A correlation in the three-state Potts antiferromagnet in a field on the stacked square–octagon lattice

The infinite stacked square–octagon lattice has sites A, B, C and D in each cell (x,y,z). The bonds are A–A(0,0,1), A–B, A–C, A–D(0,−1,0), B–B(0,0,1), B–C(−1,0,0), B–D, C–C(0,0,1), C–D, D–D(0,0,1) and their translates, where a bare letter means cell 0. Each site has a colour a, b or c. δᵢⱼ is 1 for equal colours, uᵢ is 1 for colour a, and both are otherwise 0. The Boltzmann weight has a factor (3/4)^δᵢⱼ for each bond and (4/3)^uᵢ for each site. Bound ⟨δᵢⱼ⟩ on sites A and A(0,0,1), averaged over the lattice's symmetries, in any periodic Gibbs state.

Bounds are rounded outwards (lower ones down, upper ones up), and the gaps between them come from the printed numbers.

Averaging over lattice symmetries and exchanging b and c keeps a state Gibbs. In a Gibbs state any finite set of free sites has Boltzmann probabilities given its boundary (the Dobrushin–Lanford–Ruelle equations), but the boundary's distribution is unknown. So any quantity's average lies between its least and greatest conditional mean, and terms that average to zero by symmetry may be added to it first. The tables give these conditional means, with one boundary state for each distinct row of means, and in each ⟨X⟩ is the wanted average.

Let site 0 = A be free, with the boundary 1 = A(0,0,1), 2 = A(0,0,−1), 3 = B, 4 = C, 5 = D(0,−1,0). Take X = (δ₀₁ + δ₀₂)/2, Y = u₀ and V = (u₁ + u₂ + u₃ + u₄ + u₅)/5. By symmetry ⟨Y⟩ = ⟨V⟩.
boundary | odds a:b:c | X | Y | V | X + (1/30)(Y − V) | X − (1/14)(Y − V)
aaaaa | 81:256:256 | 81/593 | 81/593 | 1 | 959/8895 | 0.198
aaaab | 27:48:64 | 27/139 | 27/139 | 4/5 | 0.174 | 0.238
aaabb | 9:9:16 | 9/34 | 9/34 | 3/5 | 0.254 | 0.289
aaabc | 3:4:4 | 3/11 | 3/11 | 3/5 | 0.262 | 0.296
aabbb | 48:27:64 | 48/139 | 48/139 | 2/5 | 0.344 | 0.349
aabbc | 4:3:4 | 4/11 | 4/11 | 2/5 | 0.362 | 0.366
abaaa | 27:48:64 | 75/278 | 27/139 | 4/5 | 0.250 | 0.313
abaac | 3:4:4 | 7/22 | 3/11 | 3/5 | 0.307 | 0.342
ababb | 48:27:64 | 75/278 | 48/139 | 2/5 | 0.268 | 0.274
ababc | 4:3:4 | 7/22 | 4/11 | 2/5 | 0.317 | 0.321
abbbb | 256:81:256 | 0.2841 | 256/593 | 1/5 | 0.292 | 0.268
abbbc | 64:27:48 | 91/278 | 64/139 | 1/5 | 0.336 | 0.309
abbcc | 16:9:9 | 25/68 | 8/17 | 1/5 | 0.377 | 0.348
abccc | 64:48:27 | 56/139 | 64/139 | 1/5 | 0.412 | 0.384
bbaab | 48:27:64 | 27/139 | 48/139 | 2/5 | 0.192 | 0.198
bbaac | 4:3:4 | 3/11 | 4/11 | 2/5 | 0.272 | 0.275
bbabb | 256:81:256 | 81/593 | 256/593 | 1/5 | 0.144 | 0.120
bbabc | 64:27:48 | 27/139 | 64/139 | 1/5 | 0.203 | 0.176
bbacc | 16:9:9 | 9/34 | 8/17 | 1/5 | 0.274 | 0.245
bbbbb | 4096:729:3072 | 0.0923 | 0.5187 | 0 | 0.110 | 0.055
bbbbc | 1024:243:576 | 0.1319 | 0.5556 | 0 | 0.150 | 0.092
bbbcc | 256:81:108 | 81/445 | 256/445 | 0 | 0.201 | 0.141
bbccc | 256:108:81 | 108/445 | 256/445 | 0 | 0.262 | 0.202
bcaaa | 3:4:4 | 4/11 | 3/11 | 3/5 | 0.353 | 149/385
bcabb | 64:27:48 | 75/278 | 64/139 | 1/5 | 0.278 | 0.251
bcbbb | 1024:243:576 | 0.2222 | 0.5556 | 0 | 0.241 | 0.183
bcbbc | 256:81:108 | 189/890 | 256/445 | 0 | 0.232 | 0.171
X + (1/30)(Y − V) is least at aaaaa, so ⟨X⟩ ≥ 959/8895. X − (1/14)(Y − V) is greatest at bcaaa, so ⟨X⟩ ≤ 149/385.

Using every such identity gives a linear program for the boundary states' probabilities. Each row below adds one set of free sites, which replaces any that it contains. Gaps are relative to |⟨δᵢⱼ⟩ − 1/3|, the distance from random states, which is 0.059 at the Monte Carlo estimate ⟨δᵢⱼ⟩ ≈ 0.274.
region added | unknowns | ⟨δᵢⱼ⟩ ≥ | ⟨δᵢⱼ⟩ ≤ | gap | time
each single site | 56 | 0.108 | 0.383 | 466% | 0.01 s
A, A(0,0,1) | 953 | 0.249 | 0.300 | 86% | 0.3 s
D(0,−1,0), A | 1,506 | 0.251 | 0.296 | 76% | 1 s

In row 1, the range is [0.092, 0.403] from one region and its own symmetries alone, [0.108, 0.383] with identities between single sites and the same with those between pairs. With the weight (3/4)^(δᵢⱼ) changed to w^(δᵢⱼ), row 1 gives [0.005, 0.449] at w = 2/5, [0.038, 0.412] at w = 3/5, [0.171, 0.368] at w = 5/6 and [0.242, 0.355] at w = 10/11.